Bounds on the charge dispersion of a superconducting island with Josephson energy −5 cos φ + 12 cos 6φ

A superconducting island has H = 4(n − g)² + V in units of its charging energy e²/2C, with V = −5 cos φ + 12 cos 6φ. The phase φ has period 2π, and n = −i d/dφ counts Cooper pairs, with no cut-off. The offset charge is g. Bound the charge dispersion, Δ, which is the ground energy at g = ½ minus that at g = 0.

Bounds, including derived ones, are rounded outwards (lower ones down, upper ones up). The relative width of Δ's interval comes from the printed numbers.

Gauging g away makes ψ periodic at g = 0 and antiperiodic at g = ½. Let E₀ be the lowest periodic level, and E₊ and E₋ the lowest even and odd antiperiodic ones, so that Δ = min(E₊, E₋) − E₀. In z = cos φ, V = 384z⁶ − 576z⁴ + 216z² − 5z − 12. Each of these states has the sign of a known function G, so μₜ = ∫zᵗ Gψ dφ are moments of a positive measure (Handy and Bessis). Write (H − E)Gh = GR, with primes for d/dz. Then ∫GRψ = 0 for h = zᵗ is their recursion, and their Hankel minors are nonnegative.
For E₀, with G = 1 and μ₀ = 1:
  R = (4z² − 4)h″ + 4zh′ + (384z⁶ − 576z⁴ + 216z² − 5z − 12 − E)h
  384μₜ₊₆ − 576μₜ₊₄ + 216μₜ₊₂ − 5μₜ₊₁ + [4(t² − 3) − E]μₜ − 4t(t − 1)μₜ₋₂ = 0
  μ₆ = (12 + E + 5μ₁ − 216μ₂ + 576μ₄)/384
  μ₇ = (8μ₁ + Eμ₁ + 5μ₂ − 216μ₃ + 576μ₅)/384
  μ₈ = (52 + 3E + 15μ₁ − 656μ₂ + 2Eμ₂ + 10μ₃ + 1296μ₄)/768
  μ₄μ₆ − μ₅² = (12μ₄ + Eμ₄ + 5μ₁μ₄ − 216μ₂μ₄ + 576μ₄² − 384μ₅²)/384 ≥ 0
For E₊, with G = cos(φ/2) and μ₀ = 1:
  R = (4z² − 4)h″ + (8z − 4)h′ + (384z⁶ − 576z⁴ + 216z² − 5z − 11 − E)h
  384μₜ₊₆ − 576μₜ₊₄ + 216μₜ₊₂ − 5μₜ₊₁ + [(4t² + 4t − 11) − E]μₜ − 4tμₜ₋₁ − 4t(t − 1)μₜ₋₂ = 0
  μ₆ = (11 + E + 5μ₁ − 216μ₂ + 576μ₄)/384
  μ₇ = (4 + 3μ₁ + Eμ₁ + 5μ₂ − 216μ₃ + 576μ₅)/384
  μ₈ = (49 + 3E + 31μ₁ − 674μ₂ + 2Eμ₂ + 10μ₃ + 1296μ₄)/768
  μ₄μ₆ − μ₅² = (11μ₄ + Eμ₄ + 5μ₁μ₄ − 216μ₂μ₄ + 576μ₄² − 384μ₅²)/384 ≥ 0
For E₋, with G = sin(φ/2) and μ₀ = 1:
  R = (4z² − 4)h″ + (8z + 4)h′ + (384z⁶ − 576z⁴ + 216z² − 5z − 11 − E)h
  384μₜ₊₆ − 576μₜ₊₄ + 216μₜ₊₂ − 5μₜ₊₁ + [(4t² + 4t − 11) − E]μₜ + 4tμₜ₋₁ − 4t(t − 1)μₜ₋₂ = 0
  μ₆ = (11 + E + 5μ₁ − 216μ₂ + 576μ₄)/384
  μ₇ = (−4 + 3μ₁ + Eμ₁ + 5μ₂ − 216μ₃ + 576μ₅)/384
  μ₈ = (49 + 3E − μ₁ − 674μ₂ + 2Eμ₂ + 10μ₃ + 1296μ₄)/768
  μ₄μ₆ − μ₅² = (11μ₄ + Eμ₄ + 5μ₁μ₄ − 216μ₂μ₄ + 576μ₄² − 384μ₅²)/384 ≥ 0

An h with R > 0 contradicts this, and so excludes E. For G = 1 and E = −2,
  h = z⁸ + 20z⁷ + 25z⁶ − 25.2z⁵ − 38.6z⁴ + 4.55z³ + 11.9z² − 8.4z − 9.8
  h′ = 8z⁷ + 140z⁶ + 150z⁵ − 126z⁴ − 154.4z³ + 13.65z² + 23.8z − 8.4
  h″ = 56z⁶ + 840z⁵ + 750z⁴ − 504z³ − 463.2z² + 27.3z + 23.8
  R = 384z¹⁴ + 7680z¹³ + 9024z¹² − 21196.8z¹¹ − 29006.4z¹⁰ + 20577.4z⁹ + 32349.2z⁸ − 7694.6z⁷ − 15703.2z⁶ + 386.2z⁵ + 3108.05z⁴ + 260.4z³ − 150.6z² − 9.8z + 2.8
R is positive for −1 < z < 1, with minimum 0.12 at z ≈ 0.703. Here h < 0, so the local energy E + R/h is below E, and E₀ < −2.
For G = cos(φ/2) and E = −3.3,
  h = −z⁸ − 100z⁷ − 200z⁶ + 100z⁵ + 314z⁴ − 4z³ − 110z² + 34z + 91.7
  h′ = −8z⁷ − 700z⁶ − 1200z⁵ + 500z⁴ + 1256z³ − 12z² − 220z + 34
  h″ = −56z⁶ − 4200z⁵ − 6000z⁴ + 2000z³ + 3768z² − 24z − 220
  R = −384z¹⁴ − 38400z¹³ − 76224z¹² + 96000z¹¹ + 235560z¹⁰ − 80731z⁹ − 266084.3z⁸ + 16362z⁷ + 136860.8z⁶ + 10812z⁵ − 31857z⁴ − 5291.2z³ + 2820.2z² + 527.7z + 37.91
R is positive for −1 < z < 1. As h > 0 too, the local energy E + R/h exceeds E, and E₊ > −3.3 (Barta).
The table has the best bounds found as more moments are used, each with an exactly checked h. Diagonalization guides the search for E.

moments up to | E₀ | E₊ | E₋ | Δ | seconds
z⁶ | [−16.4, 17.1] | [−15.4, 18.2] | [−15.5, 18.1] | ≤ 34.5 | 0.2
z⁸ | [−14.2, 10.1] | [−14.2, 10.1] | [−9.6, 14.6] | ≤ 24.3 | 0.2
z¹⁰ | [−14.2, 9.9] | [−13.8, 9.6] | [−9.0, 14.3] | ≤ 23.8 | 0.2
z¹² | [−4.5, 2.7] | [−3.7, −0.6] | [−0.3, 4.2] | ≤ 3.9 | 0.2
z¹⁶ | [−3.2, −2.1] | [−3.06, −2.11] | [1.49, 2.43] | ≤ 1.09 | 0.2
z²⁰ | [−2.675, −2.663] | [−2.602, −2.589] | [1.953, 1.966] | [0.061, 0.086] | 0.4
z²⁴ | [−2.6700, −2.6680] | [−2.59582, −2.59527] | [1.9590, 1.9604] | [0.07218, 0.07473] | 0.6
z²⁸ | [−2.669010, −2.668955] | [−2.595554, −2.595509] | [1.959624, 1.959672] | [0.073401, 0.073501] | 0.9

The last interval for Δ has a width of 0.0014 times its midpoint. At g = ½ the ground state is even about φ = 0 in this gauge, and the first excitation energy lies in [4.555133, 4.555226].

The same method gives Δ as the capacitance is scaled, with V and the unit of energy kept.

factor | Δ
0.5 | [0.52393, 0.52441]
1 | [0.073401, 0.073501]
2 | [0.0040000, 0.0040054]
3 | [0.000365403, 0.000365477]